Casimir bounds for spins 5/2 on a polyhedron of 4 triangles, 6 quadrilaterals and 1 hexagon

All 12 sites have spin s = 5/2. H = Σ J Sᵢ·Sⱼ over 21 bonds:
J = 1 on the path 1–2–…–12, 1–3, 1–12, 2–8, 4–6, 4–8, 4–12, 5–11, 7–9, 8–12, 10–12
Bound E₀, the lowest of its 2.2×10⁹ energies, by splitting H into solvable pieces.

Bounds, including those in the coupled state's steps, are rounded outwards (lower ones down, upper ones up). Gaps, the slack and its shares come from the printed numbers.

If H is a sum of pieces, E₀ is at least the sum of their lowest eigenvalues. S(A) sums the spins on the sites A, so S(A)² = Σ s(s+1) + 2Σ Sᵢ·Sⱼ. Two such spins of sizes a and b, coupled to c (written a ⊗ b → c), have S(A)·S(B) = [c(c+1) − a(a+1) − b(b+1)]/2. Images are under the 6 symmetries generated by (2 3)(4 8)(5 9)(6 7)(10 11) and (1 2)(5 6)(7 11)(8 12)(9 10).

Minimizing each bond, E₀ ≥ −21×(5/2)×(5/2 + 1) = −183.75. That would need S₄·S(3,5,6,8,12) = −5×8.75 = −43.75, below its minimum −33.75.

A star is a site with some of its neighbours. A linear program shares the couplings among stars:
  0.5 S₄·S(3,5,6,8,12) ≥ −0.5×(5/2)×(25/2 + 1) = −16.875; likewise S₈·S(2,4,7,9,12) and S₁₂·S(1,4,8,10,11)
  0.5 S₁·S(2,3,12) ≥ −0.5×(5/2)×(15/2 + 1) = −10.625; likewise S₂·S(1,3,8) and S₃·S(1,2,4)
  0.5 S₅·S(4,6,11) ≥ −0.5×(5/2)×(15/2 + 1) = −10.625 [6 images]
Pairs in several pieces get their full J: 2×0.5 = 1 on 1–2, 1–12, 4–5, 4–8, 5–6, 5–11 (and pairs equivalent by symmetry). So E₀ ≥ −3×16.875 − 3×10.625 − 6×10.625 = −146.25. No weights do better: ⟨Sᵢ·Sⱼ⟩ = −7.5 on 1–2, 1–3, 2–3, 4–8, 4–12, 8–12; −6.25 on 1–12, 2–8, 3–4, 4–5, 4–6, 5–6, 7–8, 7–9, 8–9, 10–11, 10–12, 11–12; −8.75 on 5–11, 6–7, 9–10 obeys all such inequalities at this energy. But it makes S(1,2,3)² = 26.25 + 2×(−3×7.5) = −18.75, below its minimum 0.75.

Adding triangles:
  0.5 S(1,2,3)² ≥ 0.5×(1/2)×(3/2) = 0.375
  0.5 S(4,5,6)² ≥ 0.5×(1/2)×(3/2) = 0.375; likewise S(7,8,9)² and S(10,11,12)²
  0.5 S(4,8,12)² ≥ 0.5×(1/2)×(3/2) = 0.375
  S₁·S₁₂ ≥ −(5/2)×(5/2 + 1) = −8.75; likewise S₂·S₈ and S₃·S₄
  S₅·S₁₁ ≥ −(5/2)×(5/2 + 1) = −8.75; likewise S₆·S₇ and S₉·S₁₀
Subtract the squares' s(s+1) terms, 7.5×8.75 = 65.625. So E₀ ≥ 0.375 + 3×0.375 + 0.375 − 3×8.75 − 3×8.75 − 65.625 = −116.25. Bicliques such as S(1,4)·S(3,12) gain nothing.

S(A)², S(B)² and S(A)·S(B) commute, so mixed pieces are solvable too, bonded or not:
  −0.032 S(1,2)·S(4,7,8,9) + 0.014 S(1,2)² + 0.013 S(4,7,8,9)² is least at 0 ⊗ 0 → 0: −0.032×0 + 0.014×0 + 0.013×0 = 0 [6 images]
  −0.084 S(1,2,3)·S(4,8,12) + 0.062 S(1,2,3)² + 0.024 S(4,8,12)² is least at 1/2 ⊗ 1/2 → 1: −0.084×0.25 + 0.062×0.75 + 0.024×0.75 = 0.0435
  −0.018 S(1,12)·S(2,6,7,8) + 0.013 S(1,12)² + 0.005 S(2,6,7,8)² is least at 0 ⊗ 0 → 0: −0.018×0 + 0.013×0 + 0.005×0 = 0 [6 images]
  −0.102 S₄·S(1,2,7,8,9) + 0.036 S(1,2,7,8,9)² is least at 5/2 ⊗ 7/2 → 6: −0.102×8.75 + 0.036×15.75 = −0.3255 [6 images]
  0.404 S₄·S(3,5,6,8,12) + 0.058 S(3,5,6,8,12)² is least at 5/2 ⊗ 17/2 → 6: 0.404×(−23.75) + 0.058×80.75 = −4.9115 [3 images]
  −0.05 S(5,11)·S(1,2,8,12) + 0.073 S(5,11)² + 0.006 S(1,2,8,12)² is least at 0 ⊗ 0 → 0: −0.05×0 + 0.073×0 + 0.006×0 = 0 [6 images]
  −0.156 S₅·S(3,4,10,12) + 0.048 S(3,4,10,12)² is least at 5/2 ⊗ 4 → 13/2: −0.156×10 + 0.048×20 = −0.6 [6 images]
  0.288 S₁·S(2,3,12) + 0.056 S(2,3,12)² is least at 5/2 ⊗ 11/2 → 3: 0.288×(−16.25) + 0.056×35.75 = −2.678 [3 images]
  0.344 S₅·S(4,6,11) + 0.078 S(4,6,11)² is least at 5/2 ⊗ 11/2 → 3: 0.344×(−16.25) + 0.078×35.75 = −2.8015 [6 images]
Pairs in several pieces get their full J: 2×0.288 + 0.124 + 0.112 + 2×0.072 + 2×0.028 + 2×0.012 − 2×0.018 = 1 on 1–2; 0.116 + 0.112 + 0.096 + 0.072 + 2×0.012 − 2×0.018 − 3×0.032 − 0.084 − 2×0.102 = 0 on 1–4; 0.072 + 0.01 − 0.032 − 0.05 = 0 on 1–5; 0.096 + 0.072 − 2×0.018 − 0.032 − 2×0.05 = 0 on 1–6; 0.116 + 2×0.072 + 0.01 − 2×0.032 − 0.05 − 0.156 = 0 on 1–10; 0.404 + 0.288 + 2×0.096 + 2×0.072 + 2×0.026 + 4×0.012 + 2×0.01 − 2×0.032 − 0.084 = 1 on 1–12; 0.404 + 0.344 + 0.156 + 0.096 + 2×0.072 + 2×0.026 + 0.01 − 0.05 − 0.156 = 1 on 4–5; 0.156 + 0.116 + 0.026 + 0.01 − 0.05 − 0.102 − 0.156 = 0 on 4–7; 2×0.404 + 0.116 + 2×0.096 + 0.048 + 2×0.026 + 2×0.012 − 2×0.018 − 2×0.102 = 1 on 4–8; 0.116 + 0.096 + 0.026 − 2×0.018 − 2×0.05 − 0.102 = 0 on 4–9; 2×0.344 + 0.116 + 2×0.072 + 2×0.026 = 1 on 5–6; 0.156 − 0.156 = 0 on 5–7; 2×0.344 + 2×0.146 + 2×0.01 = 1 on 5–11 (and pairs equivalent by symmetry). Subtract the squares' s(s+1) terms, 7.044×8.75 = 61.635. So E₀ ≥ 0.0435 − 6×0.3255 − 3×4.9115 − 6×0.6 − 3×2.678 − 6×2.8015 − 61.635 = −106.722.

Any state's mean energy bounds E₀ from above. A collinear state with 2, 3, 5, 6, 9, 12 down frustrates 2–3, 4–8, 5–6, 7–8, 10–11 and gives −16×6.25 + 5×6.25 = −68.75. In a coupled state Sᵢ acts as gᵢS(A) (projection theorem), with g = 1 at first. Joining A to B adds the energy K times the product S(A)·S(B), where K = Σ J gᵢgⱼ over the bonds between them:
  Align S(3,12) to 5: g = 1/2.
  Align S(5,7) to 5: g = 1/2.
  Align S(9,11) to 5: g = 1/2.
  S(3,12) with S₄, 5 ⊗ 5/2 → 5/2: product (8.75 − 30 − 8.75)/2 = −15, K = 2×1×(1/2) = 1, energy −15; g scales by (30 − 15)/8.75 = 12/7 and −5/7.
  S₁ with S(3,4,12), 5/2 ⊗ 5/2 → 1: product (2 − 8.75 − 8.75)/2 = −7.75, K = 2×1×(6/7) = 12/7, energy −93/7; g scales by 1/2 and 1/2.
  S(1,3,4,12) with S₈, 1 ⊗ 5/2 → 7/2: product (15.75 − 2 − 8.75)/2 = 2.5, K = 1×(−5/14) + 1×(3/7) = 1/14, energy 5/28; g scales by (2 + 2.5)/15.75 = 2/7 and 5/7.
  S(5,7) with S₆, 5 ⊗ 5/2 → 5/2: product (8.75 − 30 − 8.75)/2 = −15, K = 2×1×(1/2) = 1, energy −15; g scales by (30 − 15)/8.75 = 12/7 and −5/7.
  S(1,3,4,8,12) with S₂, 7/2 ⊗ 5/2 → 1: product (2 − 15.75 − 8.75)/2 = −11.25, K = 1×(1/7) + 1×(6/49) + 1×(5/7) = 48/49, energy −540/49; g scales by (15.75 − 11.25)/2 = 9/4 and −5/4.
  S(1,2,3,4,8,12) with S(5,6,7), 1 ⊗ 5/2 → 5/2: product (8.75 − 2 − 8.75)/2 = −1, K = 1×(−45/196)×(6/7) + 1×(−5/7)×(−45/196) + 1×(6/7)×(45/28) = 1845/1372, energy < −1.3447; g scales by (2 − 1)/8.75 = 4/35 and 31/35.
  S(1…8,12) with S₁₀, 5/2 ⊗ 5/2 → 5: product (30 − 8.75 − 8.75)/2 = 6.25, K = 1×(54/1715) = 54/1715, energy 135/686; g scales by 1/2 and 1/2.
  S(1…8,10,12) with S(9,11), 5 ⊗ 5 → 0: product (0 − 30 − 30)/2 = −30, K = 2×1×(93/245)×(1/2) + 1×(9/98)×(1/2) + 2×1×(1/2)×(1/2) + 1×(27/1715)×(1/2) = 6403/6860, energy < −28.0014.
So E₀ ≤ −2×15 − 93/7 + 5/28 − 540/49 − 1.3447 + 135/686 − 28.0014 < −83.276, with S = 0.

method | certified E₀ | relative gap to −96.841
21 bonds | ≥ −183.750 | 90%
+ 114 stars | ≥ −146.250 | 51%
+ 5 triangles | ≥ −116.250 | 20%
+ 6 bicliques | ≥ −116.250 | 20%
43 pieces as above | ≥ −106.722 | 10%
best mixed pieces found on pairs, ≤ 6 connected sites, stars or bicliques (0.2 s) | ≥ −106.616 | 10%
SDP, ⟨O†O⟩ ≥ 0 for O linear in the spins (14 moments, <0.1 s) | ≥ −118.126 | 22%
SDP, O quadratic (408 moments, 0.5 s) | ≥ −100.182 | 3.4%
collinear | ≤ −68.750 | 29%
coupled | ≤ −83.276 | 14%
matrix-product state (80 multiplets kept, S = 0, 5 s) | ≤ −96.841 | 0

Uncertified ⟨Sᵢ·Sⱼ⟩, averaged over images, in the matrix-product state (coupled state in brackets): −3.79 (−3.21) on 1–2, −7.07 (−7.39) on 1–12, −3.35 (−0.46) on 4–5, −3.40 (−2.44) on 4–8, −3.90 (−6.90) on 5–6, −7.42 (−6.90) on 5–11. The last split's slack, −96.841 + 106.722 = 9.881, divides among its pieces by how far their means in that state (from unrounded correlations) exceed their minima:
piece | mean | minimum | share with images
−0.156 S₅·S(3,4,10,12) + 0.048 S(3,4,10,12)² | −0.19 | −0.6 | 25%
−0.05 S(5,11)·S(1,2,8,12) + 0.073 S(5,11)² + 0.006 S(1,2,8,12)² | 0.25 | 0 | 15%
0.344 S₅·S(4,6,11) + 0.078 S(4,6,11)² | −2.59 | −2.8015 | 13%
−0.102 S₄·S(1,2,7,8,9) + 0.036 S(1,2,7,8,9)² | −0.13 | −0.3255 | 12%
−0.032 S(1,2)·S(4,7,8,9) + 0.014 S(1,2)² + 0.013 S(4,7,8,9)² | 0.155 | 0 | 9%
0.404 S₄·S(3,5,6,8,12) + 0.058 S(3,5,6,8,12)² | −4.62 | −4.9115 | 9%
−0.084 S(1,2,3)·S(4,8,12) + 0.062 S(1,2,3)² + 0.024 S(4,8,12)² | 0.61 | 0.0435 | 6%
0.288 S₁·S(2,3,12) + 0.056 S(2,3,12)² | −2.49 | −2.678 | 6%
−0.018 S(1,12)·S(2,6,7,8) + 0.013 S(1,12)² + 0.005 S(2,6,7,8)² | 0.091 | 0 | 6%
Rounding makes the shares total 101%.